The three lowest ³S levels of C⁴⁺, with all forces screened at κ = 0.015

Two electrons move in continuous space around a fixed nucleus of charge 6. In atomic units,
H = p₁²/2 + p₂²/2 − 6exp(−0.015r₁)/r₁ − 6exp(−0.015r₂)/r₂ + exp(−0.015r₁₂)/r₁₂.
The ³S sector has L = 0, even parity and antisymmetry in the positions of 1 and 2. Its continuum starts at E∞, the screened 1s energy of C⁵⁺. Enclose its lowest levels E₁ ≤ E₂ ≤ E₃, relative to the binding energies Bₖ = E∞ − Eₖ, taking the bound on E₄ from a homotopy.

Bounds and the final ranges are rounded outwards (lower ends down, upper ends up), but Ritz values along the path to the nearest. Gaps, shortfalls and margins come from the printed numbers, unless stated otherwise.

The start. Dropping exp(−0.015r₁₂)/r₁₂ leaves H(0), two electrons in −6exp(−0.015r)/r. Counting nodes in interval arithmetic gives −17.910168470 ≤ E∞ ≤ −17.910168469. Every other orbital lies above −4.5, and twice that exceeds E∞, so below E∞ one electron stays in 1s. Screening raises a level by between 0 and 0.09:
orbital | Coulomb | screened ≥ | Coulomb + 0.09
2s | −4.50000 | −4.41069 | −4.41000
3s | −2.00000 | −1.91154 | −1.91000
4s | −1.12500 | −1.03767 | −1.03500
5s | −0.72000 | −0.63409 | −0.63000
6s | −0.50000 | −0.41581 | −0.41000
7s | −0.36735 | −0.28514 | −0.27735
8s | −0.28125 | −0.20127 | −0.19125
9s | −0.22222 | −0.14462 | −0.13222
Adding E∞, the lowest ³S levels of H(0) are at least −22.3209 (1s2s), −19.8218 (1s3s), −18.9479 (1s4s), −18.5443 (1s5s), −18.3260 (1s6s), −18.1954 (1s7s), −18.1115 (1s8s) and −18.0548 (1s9s).

The homotopy. H(t) = H(0) + t exp(−0.015r₁₂)/r₁₂ increases with t, so a lower bound on a level holds for all later t. Each step picks a t at which level j is still under the known bound ρ on level j + 1, and bounds level j by Temple's inequality, Eⱼ ≥ ⟨H⟩ − σ²/(ρ − ⟨H⟩), for a function of 99 terms with variance σ². It starts from H(0)'s level 8, and rounds each bound down:
t | known | ⟨H(t)⟩ | σ² | new
0.795 | E₈ ≥ −18.0548 | −18.05689 | 3.54e-6 | E₇ ≥ −18.0586
1 | E₇ ≥ −18.0586 | −18.10386 | 7.48e-6 | E₆ ≥ −18.1041
1 | E₆ ≥ −18.1041 | −18.18902 | 7.45e-4 | E₅ ≥ −18.1978
1 | E₅ ≥ −18.1978 | −18.31581 | 0.00475 | E₄ ≥ −18.3561
So the index falls from 8 to 4, and that level's Ritz value at t = 1 is −18.3560.

The lowest Ritz values along the path, in the homotopy's space of 99 terms:
t | E₁ | E₂ | E₃ | E₄ | E₅
0 | −22.3208 | −19.8217 | −18.9478 | −18.5442 | −18.3260
0.25 | −22.0457 | −19.6868 | −18.8699 | −18.4944 | −18.2918
0.5 | −21.7765 | −19.5561 | −18.7947 | −18.4464 | −18.2591
0.75 | −21.5134 | −19.4295 | −18.7222 | −18.4003 | −18.2277
1 | −21.2565 | −19.3070 | −18.6524 | −18.3560 | −18.1977

Temple and Lehmann. Take the bound on E₄ as ρ = −18.3561. No level lies between E₃ and ρ, so (H − E₃)(H + 18.3561) ≥ 0. Any ψ with ⟨H⟩ < −18.3561 and variance σ² then gives E₃ ≥ ⟨H⟩ − σ²/(−18.3561 − ⟨H⟩). Temple's bound uses the third Rayleigh–Ritz function, and Lehmann's the function that maximizes the right-hand side, among
ψ = P(Ω) exp(−6r₁ − 1.2r₂) + P(Ω − 2) exp(−9r₁ − 9r₂) − (1 ↔ 2),
where each P(n) is any polynomial of degree n in r₁, r₂, r₁₂ (absent for n < 0). The table gives the Ritz upper bound, that function's variance, the two lower bounds, and the gap from Lehmann to Ritz.
Ω | terms | Ritz | σ² | Temple | Lehmann | gap/B₃ | seconds
1 | 4 | −0.05 | 179 | – | – | – | 0.05
2 | 10 | −17.78 | 48.8 | – | – | – | 0.06
3 | 21 | −18.647 | 0.152 | −19.17 | −18.663 | 0.022 | 0.2
4 | 38 | −18.6523 | 0.00828 | −18.681 | −18.6536 | 0.0018 | 0.3
5 | 63 | −18.65243 | 4.86e-4 | −18.6541 | −18.65265 | 3.0e-4 | 0.9
6 | 97 | −18.652440 | 6.87e-5 | −18.65268 | −18.652491 | 6.9e-5 | 2
7 | 142 | −18.6524403 | 1.23e-5 | −18.652482 | −18.6524483 | 1.1e-5 | 3
8 | 199 | −18.65244035 | 1.854e-6 | −18.6524467 | −18.6524416 | 1.7e-6 | 8
Up to Ω = 2 the Ritz value exceeds −18.3561, so no lower bound is given. At Ω = 3, by the unrounded values, Lehmann gives up about 0.0019 in ⟨H⟩ to cut σ² from 0.152 to 0.00482. Interval arithmetic certifies −18.6524416 ≤ E₃ ≤ −18.65244035, and the upper bound gives the scale B₃ ≈ 0.7423.

A certificate of 10 terms:
ψ = (1 − 4.89r₂ − 0.118r₁₂ + 4.97r₂² + 0.0746r₁₂² − 1.41r₂³ − 0.0172r₁₂³ + 0.0825r₂⁴ + 0.00167r₂r₁₂³) exp(−6r₁ − 1.2r₂) + (1.03r₂r₁₂) exp(−9r₁ − 9r₂) − (1 ↔ 2)
has ⟨H⟩ ≈ −18.65133 and σ² ≈ 0.00156. Subtracting 0.00156/0.29523 gives E₃ ≥ −18.6567, which is 0.0057 B₃ short of the upper bound. Refitting without each term in turn, with unrounded coefficients, multiplies the shortfall by 13, 15, 4.7, 13, 3.0, 7.7, 1.9, 2.9, 1.4, 1.7.

Where the slack in E₃ is. By quadrature, each range of the larger distance holds these shares of the Ritz function's probability and variance:
max(r₁, r₂) | probability at Ω = 6 | σ² at Ω = 3 | σ² at Ω = 6
below 0.08 | < 0.1% | 9.4% | 7.9%
0.08 to 0.6 | 1.0% | 79.1% | 65.9%
0.6 to 5 | 56.4% | 10.2% | 23.4%
5 to 10 | 42.5% | 1.3% | 2.4%
above 10 | 0.1% | < 0.1% | 0.4%

Level 2. The lower bound on E₃, rounded down, now serves as ρ = −18.653, with
ψ = P(Ω) exp(−6r₁ − 1.7r₂) + P(Ω − 2) exp(−9r₁ − 9r₂) − (1 ↔ 2).
Ω | terms | Ritz | σ² | Temple | Lehmann | gap/B₂ | seconds
1 | 4 | −18.0 | 66.6 | – | – | – | 0.05
2 | 10 | −19.3062 | 0.0254 | −19.346 | −19.3135 | 0.0052 | 0.07
3 | 21 | −19.3069 | 0.00131 | −19.3090 | −19.3082 | 9.3e-4 | 0.2
4 | 38 | −19.306985 | 2.22e-4 | −19.30733 | −19.30720 | 1.5e-4 | 0.5
5 | 63 | −19.306986 | 9.03e-5 | −19.30713 | −19.307030 | 3.1e-5 | 1
6 | 97 | −19.3069865 | 1.78e-5 | −19.307014 | −19.3069961 | 6.9e-6 | 2
7 | 142 | −19.30698656 | 2.84e-6 | −19.3069910 | −19.3069878 | 8.9e-7 | 5
Up to Ω = 1 the Ritz value exceeds −18.653, so no lower bound is given. At Ω = 2, by the unrounded values, Lehmann gives up about 4.6e-4 in ⟨H⟩ to cut σ² from 0.0254 to 0.00504. So −19.3069878 ≤ E₂ ≤ −19.30698656, and the upper bound gives the scale B₂ ≈ 1.397.

A certificate of 9 terms:
ψ = (1 − 4.39r₂ − 0.143r₁₂ + 2.93r₂² − 0.00202r₁r₁₂ + 0.0718r₁₂² − 0.0843r₂³ − 0.00917r₁₂³) exp(−6r₁ − 1.7r₂) + (1.11r₂r₁₂) exp(−9r₁ − 9r₂) − (1 ↔ 2)
has ⟨H⟩ ≈ −19.30694 and σ² ≈ 0.00223. Subtracting 0.00223/0.65394 gives E₂ ≥ −19.3104, which is 0.0024 B₂ short of the upper bound. Refitted without each term in turn, the shortfall grows by factors of 22, 28, 4.7, 15, 1.0, 2.3, 1.2, 1.3, 1.8.

What mattered for E₂. With the space at Ω = 6 restricted in one way at a time, the unrounded bounds lie this far from the unrounded Ritz value at Ω = 7, in units of B₂:
restriction | terms | Ritz above | Lehmann below
full space | 97 | 3.2e-8 | 6.8e-6
without exp(−9r₁ − 9r₂) | 84 | 3.4e-7 | 4.5e-5
no r₁₂ in P | 34 | 2.9e-4 | 0.0018
even powers of r₁₂ in P | 58 | 2.7e-5 | 0.0011
P linear in r₁₂ | 59 | 3.8e-6 | 4.1e-4
P quadratic in r₁₂ | 76 | 1.6e-7 | 3.7e-5

Level 1. The lower bound on E₂, rounded down, now serves as ρ = −19.31, with
ψ = P(Ω) exp(−6r₁ − 3.2r₂) + P(Ω − 2) exp(−9r₁ − 9r₂) − (1 ↔ 2).
Ω | terms | Ritz | σ² | Temple | Lehmann | gap/B₁ | seconds
0 | 1 | −18.7 | 148 | – | – | – | 0.03
1 | 4 | −21.19 | 2.36 | −22.5 | −21.41 | 0.066 | 0.04
2 | 10 | −21.2549 | 0.0924 | −21.303 | −21.2591 | 0.0013 | 0.07
3 | 21 | −21.25650 | 0.00376 | −21.2585 | −21.25664 | 4.2e-5 | 0.2
4 | 38 | −21.256536 | 5.10e-5 | −21.256563 | −21.256551 | 4.5e-6 | 0.5
6 | 97 | −21.25653697 | 2.74e-6 | −21.2565384 | −21.25653762 | 1.9e-7 | 3
Up to Ω = 0 the Ritz value exceeds −19.31, so no lower bound is given. At Ω = 2, by the unrounded values, Lehmann gives up about 0.0043 in ⟨H⟩ to cut σ² from 0.0924 to 0.0165. So −21.25653762 ≤ E₁ ≤ −21.25653697, and the upper bound gives the scale B₁ ≈ 3.346.

A certificate of 8 terms:
ψ = (r₁₂ + 26r₂² − 2.6r₁r₂ − 3.8r₁² + 2.6r₁r₁₂ − 7.8r₂³ + 2.4r₁²r₂ + 3.5r₂⁴) exp(−6r₁ − 3.2r₂) − (1 ↔ 2)
has ⟨H⟩ ≈ −21.25549 and σ² ≈ 0.00587. Subtracting 0.00587/1.94549 gives E₁ ≥ −21.2586, which is 6.2e-4 B₁ short of the upper bound. Refitted without each term in turn, the shortfall grows by factors of 15, 100, 4.8, 2.6, 4.7, 4.3, 1.5, 3.0.

Uncertified moments of three trial functions for E₁, where a cusp is the mean logarithmic slope of ψ at contact:
function | Ritz, Ω = 2 | Lehmann, Ω = 2 | Ritz, Ω = 6
⟨r₁⟩ = ⟨r₂⟩ | 0.6717 | 0.6565 | 0.6771
⟨r₁₂⟩ | 1.134 | 1.105 | 1.145
⟨1/r₁₂⟩ | 1.034 | 1.060 | 1.030
cusp in r₁ (Kato's value: −6) | −5.981 | −5.997 | −6.000

What the starting level buys:
start at t = 0 | steps in t | E₄ ≥ | margin over E₃'s upper bound, in B₃
E₄ ≥ −18.5443 | none | −18.5443 | 0.15
E₅ ≥ −18.326 | 1 | −18.3568 | 0.40
E₆ ≥ −18.1954 | 0.99, 1 | −18.3562 | 0.40
E₇ ≥ −18.1115 | 0.88, 1, 1 | −18.3562 | 0.40
E₈ ≥ −18.0548 | 0.795, 1, 1, 1 | −18.3561 | 0.40

What follows. One unit of energy is about 27.211 eV, and the approximate values come from the lower ends. The last 2 columns show how far each lower bound falls short of the best upper one, divided by that level's scale.
k | Bₖ | ≈ Bₖ in eV | H(0) | Lehmann
1 | 3.34636850 to 3.34636916 | 91.1 | 0.32 | 1.9e-7
2 | 1.39681809 to 1.39681934 | 38.0 | 0.37 | 8.9e-7
3 | 0.74227188 to 0.74227314 | 20.2 | 0.40 | 1.7e-6
The fourth ³S level is bound by at most 0.45.